Three-index inequalities that P, Q and G leave violated

Example 1: the molecule FLiMg (SMILES [Li][Mg][F]) with its Mg–F bond stretched to 2.05 Å, in 6-31G

The molecule FLiMg (SMILES [Li][Mg][F]), with its Mg–F bond stretched from 1.74 to 2.05 Å. Its nuclei are fixed at these points, in Å:
Li 0 0 2.956
Mg 0 0 0.456
F 0 0 −1.594
We keep 10 electrons in 24 localized RHF/6-31G orbitals, and freeze 14 core electrons. Filled in Hartree–Fock: 1 = σ(Li–Mg), 2 = s(F), 3 = pz(F), 4 = px(F), 5 = py(F). Empty: 6 = sp(Li), 7 = px(Li), 8 = py(Li), 9 = σ*(Li–Mg), 10 = px(Mg), 11 = py(Mg), 12 = sp(Mg). Outer (empty, and beyond the valence shells): 13–16 = s, px, py, pz on Li; 17–20 = s, px, py, pz on Mg; 21–24 = s, px, py, pz on F.

H is the Hamiltonian in these orbitals, defined by its integrals rounded to doubles, and E₀ is its lowest singlet energy, in this finite basis and not the continuum. Energies are in millihartree, measured from the Hartree–Fock energy, rounded to −306.50199 hartree. Hartree–Fock means the solution that our iterations reach, which need not be the lowest. Bounds are proved, rounding errors included, and other numbers are only computed. The bounds are rounded outwards, and the windows between them come from the printed numbers. A solve can stop short of its optimum, usually by under 0.1 millihartree, so two solves of the same program can differ slightly.

A lower bound L comes from a semidefinite program that writes H − L as a sum of squares, plus terms that vanish at this electron number and spin. The P, Q and G conditions supply the squares O†O in which O is a sum of terms a_p a_q (P), of terms a†_p a†_q (Q), or of terms a†_p a_q and a constant (G). The T2′ condition supplies (C + u)†(C + u) + (C + v)(C + v)†, whose three-body parts cancel. Here C is a sum of cubic terms a†_p a_q a_r, and u and v are sums of single annihilators. The T1 condition supplies C†C + CC† with C a sum of terms a_p a_q a_r. For a singlet, T1 and T2′ each split by the spin of C, into a doublet and a quartet part. The quartet part of T2′ has no u or v, so it is plain T2. The dual program minimizes the energy over one- and two-electron density matrices that give the vanishing terms a zero mean and no allowed square a negative one. No real state need have these relaxed density matrices. A square's mean is a quadratic form in its coefficients, so each condition says that this form's matrix has no negative eigenvalue. To write it, we normal-order the terms with respect to Hartree–Fock, and count distinct products of spin-orbital operators as orthonormal.

An upper bound comes from a trial state, for which we try two or more choices of orbitals and starting point, suggested by a rough solve with the whole T2′ doublet, and keep the most promising. Apart from the bound, we compute the state's second-order perturbation correction, from a random sample of its terms if there are too many to sum.

A selected-CI trial state of about 1 million determinants in natural orbitals gives E₀ ≤ −161.4, and second-order perturbation theory would lower its energy by 0.02. P, Q and G give E₀ ≥ −182.3, so the window between the bounds is 20.9 wide.

We show by hand that no state has the relaxed density matrices of P, Q and G. Any C that is cubic in creators and annihilators has {C†, C} = C†C + CC† ≥ 0, and this anticommutator is at most a two-electron operator. To find short C that violate it, we take the terms that weigh most in the lowest eigenvectors of the T1 and T2 matrices, up to 900 for each spin and symmetry, and run a beam search over sums of up to four of them. Here are a few, picked for both violation and variety, with their coefficients rounded to integers. Spin orbitals are written as an orbital's number and a spin, n is a†a, and means are in thousandths. Everything is real, so ⟨{B†, A}⟩ = ⟨{A†, B}⟩.

Inequality 1 is of type T1, on 2 = s(F), 4 = px(F) and 22 = outer px(F).
Let C = a22↑ a4↑ a2↑.
{C†, C} = 1 − n2↑ − n4↑ − n22↑ + n2↑ n4↑ + n2↑ n22↑ + n4↑ n22↑
operator | trial state | relaxed
n2↑ | 994.72 | 993.54
n4↑ | 986.88 | 979.16
n22↑ | 7.53 | 8.19
n2↑ n4↑ | 981.93 | 973.96
n2↑ n22↑ | 6.99 | 6.30
n4↑ n22↑ | 0.55 | 0.28
At the relaxed density matrices:
⟨{C†, C}⟩ = 1000 − 993.54 − 979.16 − 8.19 + 973.96 + 6.30 + 0.28 = −0.35
That is negative, where the trial state gives 0.34. Imposing T1 on this triple of orbitals, with every choice of spins, raises the lower bound by 0.01.

Inequality 2 is of type T1, on 2 = s(F), 4 = px(F), 5 = py(F), 22 = outer px(F) and 23 = outer py(F).
Let A = a23↑ a4↑ a2↑ and B = a22↑ a5↑ a2↑.
{A†, A} = 1 − n2↑ − n4↑ − n23↑ + n2↑ n4↑ + n2↑ n23↑ + n4↑ n23↑
{B†, B} = 1 − n2↑ − n5↑ − n22↑ + n2↑ n5↑ + n2↑ n22↑ + n5↑ n22↑
{A†, B} = a†4↑ a†23↑ a22↑ a5↑
operator | trial state | relaxed
n2↑ | 994.72 | 993.54
n4↑ | 986.88 | 979.16
n23↑ | 7.53 | 8.19
n2↑ n4↑ | 981.93 | 973.96
n2↑ n23↑ | 6.99 | 6.30
n4↑ n23↑ | 6.64 | 6.95
a†4↑ a†23↑ a22↑ a5↑ | −6.01 | −6.94
n5↑ | 986.88 | 979.16
n22↑ | 7.53 | 8.19
n2↑ n5↑ | 981.93 | 973.96
n2↑ n22↑ | 6.99 | 6.30
n5↑ n22↑ | 6.64 | 6.95
At the relaxed density matrices:
⟨{A†, A}⟩ = 1000 − 993.54 − 979.16 − 8.19 + 973.96 + 6.30 + 6.95 = 6.32
⟨{B†, B}⟩ = 1000 − 993.54 − 979.16 − 8.19 + 973.96 + 6.30 + 6.95 = 6.32
⟨{A†, B}⟩ = −6.94
Take C = A + B. Then ⟨{C†, C}⟩ = 6.32 + 6.32 − 2·6.94 = −1.24.
That is negative, where the trial state gives 0.84. Imposing T1 on these triples of orbitals, with every choice of spins, raises the lower bound by less than 0.01.

Inequality 3 is of type T1, on 2 = s(F), 3 = pz(F), 5 = py(F), 23 = outer py(F) and 24 = outer pz(F).
Let A = a23↑ a5↑ a2↑ and B = a24↑ a3↑ a2↑.
{A†, A} = 1 − n2↑ − n5↑ − n23↑ + n2↑ n5↑ + n2↑ n23↑ + n5↑ n23↑
{B†, B} = 1 − n2↑ − n3↑ − n24↑ + n2↑ n3↑ + n2↑ n24↑ + n3↑ n24↑
{A†, B} = a†5↑ a†23↑ a24↑ a3↑
operator | trial state | relaxed
n2↑ | 994.72 | 993.54
n5↑ | 986.88 | 979.16
n23↑ | 7.53 | 8.19
n2↑ n5↑ | 981.93 | 973.96
n2↑ n23↑ | 6.99 | 6.30
n5↑ n23↑ | 0.55 | 0.28
a†5↑ a†23↑ a24↑ a3↑ | −0.09 | 0.25
n3↑ | 983.98 | 977.40
n24↑ | 6.77 | 7.45
n2↑ n3↑ | 979.06 | 972.11
n2↑ n24↑ | 6.27 | 5.68
n3↑ n24↑ | 0.52 | 0.26
At the relaxed density matrices:
⟨{A†, A}⟩ = 1000 − 993.54 − 979.16 − 8.19 + 973.96 + 6.30 + 0.28 = −0.35
⟨{B†, B}⟩ = 1000 − 993.54 − 977.40 − 7.45 + 972.11 + 5.68 + 0.26 = −0.34
⟨{A†, B}⟩ = 0.25
Take C = A − B. Then ⟨{C†, C}⟩ = −0.35 − 0.34 − 2·0.25 = −1.19.
That is negative, where the trial state gives 0.90. Imposing T1 on these triples of orbitals, with every choice of spins, raises the lower bound by 0.11.

Inequality 4 is of type T2, on 2 = s(F), 4 = px(F), 12 = sp(Mg), 21 = outer s(F) and 22 = outer px(F).
Let A = a†2↓ a4↑ a2↑, B = a†21↓ a22↑ a2↑ and D = a†12↓ a22↑ a2↑.
{A†, A} = n2↓ + n2↑ n4↑ − n2↑ n2↓ − n2↓ n4↑
{B†, B} = n21↓ + n2↑ n22↑ − n2↑ n21↓ − n21↓ n22↑
{D†, D} = n12↓ + n2↑ n22↑ − n2↑ n12↓ − n12↓ n22↑
{A†, B} = −a†4↑ a†21↓ a2↓ a22↑
{A†, D} = −a†4↑ a†12↓ a2↓ a22↑
{B†, D} = a†12↓ a21↓ − n2↑ a†12↓ a21↓ − n22↑ a†12↓ a21↓
operator | trial state | relaxed
n2↓ | 994.72 | 993.54
n2↑ n4↑ | 981.93 | 973.96
n2↑ n2↓ | 990.38 | 990.63
n2↓ n4↑ | 982.83 | 975.65
a†4↑ a†21↓ a2↓ a22↑ | 2.84 | 2.62
a†4↑ a†12↓ a2↓ a22↑ | 2.08 | 2.00
n21↓ | 3.63 | 4.74
n2↑ n22↑ | 6.99 | 6.30
n2↑ n21↓ | 2.83 | 3.20
n21↓ n22↑ | 0.69 | 1.79
a†12↓ a21↓ | 1.42 | 1.60
n2↑ a†12↓ a21↓ | 0.88 | 0.72
n22↑ a†12↓ a21↓ | 0.36 | 0.96
n12↓ | 10.05 | 15.57
n2↑ n12↓ | 9.31 | 13.40
n12↓ n22↑ | 0.61 | 2.04
At the relaxed density matrices:
⟨{A†, A}⟩ = 993.54 + 973.96 − 990.63 − 975.65 = 1.22
⟨{B†, B}⟩ = 4.74 + 6.30 − 3.20 − 1.79 = 6.05
⟨{D†, D}⟩ = 15.57 + 6.30 − 13.40 − 2.04 = 6.43
⟨{A†, B}⟩ = −2.62
⟨{A†, D}⟩ = −2.00
⟨{B†, D}⟩ = 1.60 − 0.72 − 0.96 = −0.08
Take C = 3A + B + D. Then ⟨{C†, C}⟩ = 9·1.22 + 6.05 + 6.43 − 6·2.62 − 6·2.00 − 2·0.08 = −4.42.
That is negative, where the trial state gives 16.02. Imposing T2′ on these triples of orbitals, with every choice of spins and any u and v, raises the lower bound by 0.02.

Inequality 5 is of type T2, on 1 = σ(Li–Mg), 2 = s(F), 3 = pz(F), 21 = outer s(F) and 24 = outer pz(F).
Let A = a†2↓ a3↑ a2↑, B = a†1↓ a3↑ a1↑ and D = a†21↓ a24↑ a2↑.
{A†, A} = n2↓ + n2↑ n3↑ − n2↑ n2↓ − n2↓ n3↑
{B†, B} = n1↓ + n1↑ n3↑ − n1↑ n1↓ − n1↓ n3↑
{D†, D} = n21↓ + n2↑ n24↑ − n2↑ n21↓ − n21↓ n24↑
{A†, B} = −a†2↑ a†1↓ a2↓ a1↑
{A†, D} = −a†3↑ a†21↓ a2↓ a24↑
{B†, D} = 0
operator | trial state | relaxed
n2↓ | 994.72 | 993.54
n2↑ n3↑ | 979.06 | 972.11
n2↑ n2↓ | 990.38 | 990.63
n2↓ n3↑ | 980.08 | 973.83
a†2↑ a†1↓ a2↓ a1↑ | 0.03 | −1.37
a†3↑ a†21↓ a2↓ a24↑ | 2.65 | 2.50
n1↓ | 952.37 | 944.26
n1↑ n3↑ | 937.39 | 932.66
n1↑ n1↓ | 949.71 | 940.48
n1↓ n3↑ | 937.86 | 933.59
n21↓ | 3.63 | 4.74
n2↑ n24↑ | 6.27 | 5.68
n2↑ n21↓ | 2.83 | 3.20
n21↓ n24↑ | 0.64 | 1.64
At the relaxed density matrices:
⟨{A†, A}⟩ = 993.54 + 972.11 − 990.63 − 973.83 = 1.19
⟨{B†, B}⟩ = 944.26 + 932.66 − 940.48 − 933.59 = 2.85
⟨{D†, D}⟩ = 4.74 + 5.68 − 3.20 − 1.64 = 5.58
⟨{A†, B}⟩ = 1.37
⟨{A†, D}⟩ = −2.50
Take C = 2A − B + D. Then ⟨{C†, C}⟩ = 4·1.19 + 2.85 + 5.58 − 4·1.37 − 4·2.50 = −2.29.
That is negative, where the trial state gives 11.42. Imposing T2′ on these triples of orbitals, with every choice of spins and any u and v, raises the lower bound by 0.01.

Inequality 6 is of type T1, on 2 = s(F), 3 = pz(F), 20 = outer pz(Mg) and 24 = outer pz(F).
Let A = a24↑ a3↑ a2↓, B = a24↑ a2↑ a3↓, D = a3↑ a2↑ a24↓ and F = a20↑ a3↑ a2↓.
{A†, A} = 1 − n3↑ − n24↑ − n2↓ + n3↑ n24↑ + n2↓ n3↑ + n2↓ n24↑
{B†, B} = 1 − n2↑ − n24↑ − n3↓ + n2↑ n24↑ + n2↑ n3↓ + n3↓ n24↑
{D†, D} = 1 − n2↑ − n3↑ − n24↓ + n2↑ n3↑ + n2↑ n24↓ + n3↑ n24↓
{F†, F} = 1 − n3↑ − n20↑ − n2↓ + n3↑ n20↑ + n2↓ n3↑ + n2↓ n20↑
{A†, B} = a†3↑ a†2↓ a3↓ a2↑
{A†, D} = −a†24↑ a†2↓ a24↓ a2↑
{A†, F} = −a†24↑ a20↑ + n3↑ a†24↑ a20↑ + n2↓ a†24↑ a20↑
{B†, D} = a†24↑ a†3↓ a24↓ a3↑
{B†, F} = 0
{D†, F} = −a†2↑ a†24↓ a2↓ a20↑
operator | trial state | relaxed
n3↑ | 983.98 | 977.40
n24↑ | 6.77 | 7.45
n2↓ | 994.72 | 993.54
n3↑ n24↑ | 0.52 | 0.26
n2↓ n3↑ | 980.08 | 973.83
n2↓ n24↑ | 5.96 | 5.03
a†3↑ a†2↓ a3↓ a2↑ | 1.02 | 1.72
a†24↑ a†2↓ a24↓ a2↑ | −0.31 | −0.66
a†24↑ a20↑ | 3.03 | 3.28
n3↑ a†24↑ a20↑ | 0.11 | 0.03
n2↓ a†24↑ a20↑ | 2.75 | 2.43
n2↑ | 994.72 | 993.54
n3↓ | 983.98 | 977.40
n2↑ n24↑ | 6.27 | 5.68
n2↑ n3↓ | 980.08 | 973.83
n3↓ n24↑ | 4.11 | 3.70
a†24↑ a†3↓ a24↓ a3↑ | 3.59 | 3.44
n24↓ | 6.77 | 7.45
n2↑ n3↑ | 979.06 | 972.11
n2↑ n24↓ | 5.96 | 5.03
n3↑ n24↓ | 4.11 | 3.70
a†2↑ a†24↓ a2↓ a20↑ | −0.10 | −0.20
n20↑ | 2.90 | 3.63
n3↑ n20↑ | 0.89 | 0.71
n2↓ n20↑ | 2.79 | 3.12
At the relaxed density matrices:
⟨{A†, A}⟩ = 1000 − 977.40 − 7.45 − 993.54 + 0.26 + 973.83 + 5.03 = 0.73
⟨{B†, B}⟩ = 1000 − 993.54 − 7.45 − 977.40 + 5.68 + 973.83 + 3.70 = 4.82
⟨{D†, D}⟩ = 1000 − 993.54 − 977.40 − 7.45 + 972.11 + 5.03 + 3.70 = 2.45
⟨{F†, F}⟩ = 1000 − 977.40 − 3.63 − 993.54 + 0.71 + 973.83 + 3.12 = 3.09
⟨{A†, B}⟩ = 1.72
⟨{A†, D}⟩ = 0.66
⟨{A†, F}⟩ = −3.28 + 0.03 + 2.43 = −0.82
⟨{B†, D}⟩ = 3.44
⟨{D†, F}⟩ = 0.20
Take C = 4A − 3B + 3D + F. Then ⟨{C†, C}⟩ = 16·0.73 + 9·4.82 + 9·2.45 + 3.09 − 24·1.72 + 24·0.66 − 8·0.82 − 18·3.44 + 6·0.20 = −12.52.
That is negative, where the trial state gives 15.03. Imposing T1 on these triples of orbitals, with every choice of spins, raises the lower bound by 0.03.

Now we try longer operators. For each condition below we find the lowest eigenvector of its whole matrix at the relaxed density matrices of P, Q and G. We rank its cubic terms by their squared coefficient times their diagonal element's height above that eigenvalue. We take the highest, with every choice of spins on the same orbitals, and impose the condition on those alone, with any u and v for T2′. The eigenvalues are those of that smaller matrix, in thousandths. A negative eigenvalue is a violation, and any above −0.05 is shown as 0.

T2 quartet:
cubic terms | lowest eigenvalue | fifth | E₀ ≥ | gain
10 | −1.8 | 0 | −182.3 | 0.0
30 | −4.5 | 0 | −182.2 | 0.1
100 | −5.2 | 0 | −181.8 | 0.5
300 | −5.5 | −1.5 | −180.4 | 1.9
1000 | −5.6 | −2.7 | −176.5 | 5.8
6624 (all) | −5.6 | −3.9 | −173.6 | 8.7

T2′ doublet:
cubic terms | lowest eigenvalue | fifth | E₀ ≥ | gain
13 | 0 | 0 | −182.3 | 0.0
48 | −23.7 | 0 | −181.4 | 0.9
150 | −32.5 | −0.2 | −180.6 | 1.7
435 | −34.8 | −3.1 | −179.4 | 2.9
1361 | −35.6 | −6.7 | −174.8 | 7.5
13824 (all) | −35.7 | −13.2 | −162.3 | 20.0

Example 2: the singlet BHOSi (SMILES O=B[SiH]), in 6-31G

The definitions and methods carry over from above, with every symbol now referring to this example.

The singlet BHOSi (SMILES O=B[SiH]). Its nuclei are fixed at these points, in Å:
O 0.021 −1.899 0
B −0.132 −0.714 0
Si 0.124 1.211 0
H −1.239 1.809 0
We keep 14 electrons in 26 localized RHF/6-31G orbitals, and freeze 14 core electrons. Filled in Hartree–Fock: 1 = sp(O), 2 = σ(O–B), 3 = π(O–B), 4 = πz(O–B), 5 = σ(B–Si), 6 = sp(Si), 7 = σ(Si–H). Empty: 8 = σ*(O–B), 9 = π*(O–B), 10 = πz*(O–B), 11 = σ*(B–Si), 12 = pz(Si), 13 = σ*(Si–H). Outer (empty, and beyond the valence shells): 14–17 = s, px, py, pz on O; 18–21 = s, px, py, pz on B; 22–25 = s, px, py, pz on Si; 26 = s on H.

Energies are in millihartree, measured from the Hartree–Fock energy, rounded to −388.94674 hartree.

A selected-CI trial state of about 1 million determinants in localized orbitals gives E₀ ≤ −249.5, and second-order perturbation theory would lower its energy by 1.3. P, Q and G give E₀ ≥ −316.9, so the window between the bounds is 67.4 wide.

Inequality 1 is of type T1, on 4 = πz(O–B), 10 = πz*(O–B) and 12 = pz(Si).
Let C = a12↑ a10↑ a4↑.
{C†, C} = 1 − n4↑ − n10↑ − n12↑ + n4↑ n10↑ + n4↑ n12↑ + n10↑ n12↑
operator | trial state | relaxed
n4↑ | 964.8 | 948.7
n10↑ | 30.9 | 48.6
n12↑ | 29.0 | 76.8
n4↑ n10↑ | 4.9 | 10.3
n4↑ n12↑ | 26.1 | 55.6
n10↑ n12↑ | 0.9 | 3.8
At the relaxed density matrices:
⟨{C†, C}⟩ = 1000 − 948.7 − 48.6 − 76.8 + 10.3 + 55.6 + 3.8 = −4.4
That is negative, where the trial state gives 7.2. Imposing T1 on this triple of orbitals, with every choice of spins, raises the lower bound by 0.03.

Inequality 2 is of type T1, on 3 = π(O–B), 6 = sp(Si) and 9 = π*(O–B).
Let C = a9↑ a6↑ a3↑.
{C†, C} = 1 − n3↑ − n6↑ − n9↑ + n3↑ n6↑ + n3↑ n9↑ + n6↑ n9↑
operator | trial state | relaxed
n3↑ | 970.1 | 954.8
n6↑ | 960.0 | 913.9
n9↑ | 29.3 | 41.9
n3↑ n6↑ | 931.4 | 880.1
n3↑ n9↑ | 7.0 | 7.5
n6↑ n9↑ | 26.0 | 20.9
At the relaxed density matrices:
⟨{C†, C}⟩ = 1000 − 954.8 − 913.9 − 41.9 + 880.1 + 7.5 + 20.9 = −2.1
That is negative, where the trial state gives 5.0. Imposing T1 on this triple of orbitals, with every choice of spins, raises the lower bound by less than 0.01.

Inequality 3 is of type T2, on 3 = π(O–B), 9 = π*(O–B), 10 = πz*(O–B) and 12 = pz(Si).
Let A = a†12↓ a9↑ a3↑ and B = a†10↓ a9↑ a3↑.
{A†, A} = n12↓ + n3↑ n9↑ − n3↑ n12↓ − n9↑ n12↓
{B†, B} = n10↓ + n3↑ n9↑ − n3↑ n10↓ − n9↑ n10↓
{A†, B} = a†10↓ a12↓ − n3↑ a†10↓ a12↓ − n9↑ a†10↓ a12↓
operator | trial state | relaxed
n12↓ | 29.00 | 76.81
n3↑ n9↑ | 6.97 | 7.46
n3↑ n12↓ | 27.85 | 70.05
n9↑ n12↓ | 1.09 | 14.91
a†10↓ a12↓ | −8.24 | −28.88
n3↑ a†10↓ a12↓ | −7.02 | −25.94
n9↑ a†10↓ a12↓ | −1.24 | −5.36
n10↓ | 30.93 | 48.56
n3↑ n10↓ | 24.76 | 35.22
n9↑ n10↓ | 6.27 | 15.22
At the relaxed density matrices:
⟨{A†, A}⟩ = 76.81 + 7.46 − 70.05 − 14.91 = −0.69
⟨{B†, B}⟩ = 48.56 + 7.46 − 35.22 − 15.22 = 5.58
⟨{A†, B}⟩ = −28.88 + 25.94 + 5.36 = 2.42
Take C = 2A − B. Then ⟨{C†, C}⟩ = −4·0.69 + 5.58 − 4·2.42 = −6.86.
That is negative, where the trial state gives 34.91. Imposing T2′ on these triples of orbitals, with every choice of spins and any u and v, raises the lower bound by less than 0.01.

Inequality 4 is of type T2, on 6 = sp(Si), 11 = σ*(B–Si) and 13 = σ*(Si–H).
Let A = a†13↓ a13↑ a6↑ and B = a†6↓ a13↑ a11↑.
{A†, A} = n13↓ + n6↑ n13↑ − n6↑ n13↓ − n13↑ n13↓
{B†, B} = n6↓ + n11↑ n13↑ − n6↓ n11↑ − n6↓ n13↑
{A†, B} = −a†6↑ a†6↓ a13↓ a11↑
operator | trial state | relaxed
n13↓ | 15.48 | 22.75
n6↑ n13↑ | 11.59 | 9.75
n6↑ n13↓ | 12.23 | 11.27
n13↑ n13↓ | 12.05 | 19.33
a†6↑ a†6↓ a13↓ a11↑ | −24.53 | −51.13
n6↓ | 960.05 | 913.90
n11↑ n13↑ | 0.24 | 6.43
n6↓ n11↑ | 9.83 | 8.50
n6↓ n13↑ | 12.23 | 11.27
At the relaxed density matrices:
⟨{A†, A}⟩ = 22.75 + 9.75 − 11.27 − 19.33 = 1.90
⟨{B†, B}⟩ = 913.90 + 6.43 − 8.50 − 11.27 = 900.56
⟨{A†, B}⟩ = 51.13
Take C = 15A − B. Then ⟨{C†, C}⟩ = 225·1.90 + 900.56 − 30·51.13 = −205.84.
That is negative, where the trial state gives 830.08. Imposing T2′ on these triples of orbitals, with every choice of spins and any u and v, raises the lower bound by 0.01.

Inequality 5 is of type T1, on 3 = π(O–B), 4 = πz(O–B), 9 = π*(O–B) and 10 = πz*(O–B).
Let A = a4↑ a3↑ a9↓, B = a9↑ a3↑ a4↓ and D = a10↑ a3↑ a3↓.
{A†, A} = 1 − n3↑ − n4↑ − n9↓ + n3↑ n4↑ + n3↑ n9↓ + n4↑ n9↓
{B†, B} = 1 − n3↑ − n9↑ − n4↓ + n3↑ n9↑ + n3↑ n4↓ + n4↓ n9↑
{D†, D} = 1 − n3↑ − n10↑ − n3↓ + n3↑ n10↑ + n3↑ n3↓ + n3↓ n10↑
{A†, B} = a†4↑ a†9↓ a4↓ a9↑
{A†, D} = a†4↑ a†9↓ a3↓ a10↑
{B†, D} = a†9↑ a†4↓ a3↓ a10↑
operator | trial state | relaxed
n3↑ | 970.15 | 954.79
n4↑ | 964.83 | 948.73
n9↓ | 29.28 | 41.92
n3↑ n4↑ | 939.05 | 908.39
n3↑ n9↓ | 18.01 | 19.13
n4↑ n9↓ | 22.81 | 27.29
a†4↑ a†9↓ a4↓ a9↑ | −2.09 | −6.47
a†4↑ a†9↓ a3↓ a10↑ | 13.94 | 18.84
n9↑ | 29.28 | 41.92
n4↓ | 964.83 | 948.73
n3↑ n9↑ | 6.97 | 7.46
n3↑ n4↓ | 942.58 | 915.38
n4↓ n9↑ | 22.81 | 27.29
a†9↑ a†4↓ a3↓ a10↑ | −5.51 | −7.79
n10↑ | 30.93 | 48.56
n3↓ | 970.15 | 954.79
n3↑ n10↑ | 26.85 | 41.08
n3↑ n3↓ | 952.23 | 926.26
n3↓ n10↑ | 24.76 | 35.22
At the relaxed density matrices:
⟨{A†, A}⟩ = 1000 − 954.79 − 948.73 − 41.92 + 908.39 + 19.13 + 27.29 = 9.37
⟨{B†, B}⟩ = 1000 − 954.79 − 41.92 − 948.73 + 7.46 + 915.38 + 27.29 = 4.69
⟨{D†, D}⟩ = 1000 − 954.79 − 48.56 − 954.79 + 41.08 + 926.26 + 35.22 = 44.42
⟨{A†, B}⟩ = −6.47
⟨{A†, D}⟩ = 18.84
⟨{B†, D}⟩ = −7.79
Take C = 3A + 2B − D. Then ⟨{C†, C}⟩ = 9·9.37 + 4·4.69 + 44.42 − 12·6.47 − 6·18.84 + 4·7.79 = −12.01.
That is negative, where the trial state gives 118.82. Imposing T1 on these triples of orbitals, with every choice of spins, raises the lower bound by less than 0.01.

Inequality 6 is of type T2, on 4 = πz(O–B), 5 = σ(B–Si) and 9 = π*(O–B).
Let A = a†4↓ a9↓ a5↑, B = a†4↑ a9↑ a5↑, D = a†5↓ a9↓ a4↑ and F = a†5↓ a4↓ a9↑.
{A†, A} = n4↓ − n4↓ n5↑ + n5↑ n9↓ − n4↓ n9↓
{B†, B} = n4↑ − n4↑ n5↑ − n4↑ n9↑ + n5↑ n9↑
{D†, D} = n5↓ − n4↑ n5↓ + n4↑ n9↓ − n5↓ n9↓
{F†, F} = n5↓ + n4↓ n9↑ − n5↓ n9↑ − n4↓ n5↓
{A†, B} = a†4↑ a†9↓ a4↓ a9↑
{A†, D} = −a†5↑ a†5↓ a4↓ a4↑
{A†, F} = 0
{B†, D} = 0
{B†, F} = −a†5↑ a†5↓ a4↓ a4↑
{D†, F} = a†4↑ a†9↓ a4↓ a9↑
operator | trial state | relaxed
n4↓ | 964.8 | 948.7
n4↓ n5↑ | 947.6 | 930.5
n5↑ n9↓ | 26.1 | 22.6
n4↓ n9↓ | 24.9 | 33.8
a†4↑ a†9↓ a4↓ a9↑ | −2.1 | −6.5
a†5↑ a†5↓ a4↓ a4↑ | 4.7 | 11.2
n4↑ | 964.8 | 948.7
n4↑ n5↑ | 946.9 | 929.5
n4↑ n9↑ | 24.9 | 33.8
n5↑ n9↑ | 25.6 | 23.5
n5↓ | 980.7 | 963.7
n4↑ n5↓ | 947.6 | 930.5
n4↑ n9↓ | 22.8 | 27.3
n5↓ n9↓ | 25.6 | 23.5
n4↓ n9↑ | 22.8 | 27.3
n5↓ n9↑ | 26.1 | 22.6
n4↓ n5↓ | 946.9 | 929.5
At the relaxed density matrices:
⟨{A†, A}⟩ = 948.7 − 930.5 + 22.6 − 33.8 = 7.0
⟨{B†, B}⟩ = 948.7 − 929.5 − 33.8 + 23.5 = 8.9
⟨{D†, D}⟩ = 963.7 − 930.5 + 27.3 − 23.5 = 37.0
⟨{F†, F}⟩ = 963.7 + 27.3 − 22.6 − 929.5 = 38.9
⟨{A†, B}⟩ = −6.5
⟨{A†, D}⟩ = −11.2
⟨{B†, F}⟩ = −11.2
⟨{D†, F}⟩ = −6.5
Take C = 3A + 3B + D + F. Then ⟨{C†, C}⟩ = 9·7.0 + 9·8.9 + 37.0 + 38.9 − 18·6.5 − 6·11.2 − 6·11.2 − 2·6.5 = −45.4.
That is negative, where the trial state gives 295.4. Imposing T2′ on these triples of orbitals, with every choice of spins and any u and v, raises the lower bound by 0.02.

Now we try longer operators.

T1 doublet:
cubic terms | lowest eigenvalue | fifth | E₀ ≥ | gain
14 | −7.2 | 0 | −316.7 | 0.2
37 | −10.8 | 0 | −316.4 | 0.5
144 | −15.6 | −1.9 | −315.5 | 1.4
402 | −17.5 | −6.2 | −313.7 | 3.2
1329 | −18.2 | −10.4 | −308.9 | 8.0
5850 (all) | −18.3 | −14.0 | −299.1 | 17.8

T2 quartet:
cubic terms | lowest eigenvalue | fifth | E₀ ≥ | gain
10 | −4.2 | 0 | −316.8 | 0.1
30 | −8.4 | 0 | −316.7 | 0.2
100 | −12.8 | −1.7 | −316.1 | 0.8
300 | −14.9 | −5.1 | −315.1 | 1.8
1000 | −15.7 | −9.5 | −312.1 | 4.8
8450 (all) | −15.8 | −12.9 | −294.0 | 22.9

T2′ doublet:
cubic terms | lowest eigenvalue | fifth | E₀ ≥ | gain
15 | −4.5 | 0 | −316.8 | 0.1
47 | −14.6 | 0 | −316.1 | 0.8
156 | −32.8 | −4.6 | −311.8 | 5.1
472 | −43.2 | −11.9 | −305.4 | 11.5
1441 | −49.1 | −21.2 | −293.7 | 23.2
4044 | −51.0 | −28.3 | −275.6 | 41.3
17576 (all) | −51.3 | −35.0 | −253.6 | 63.3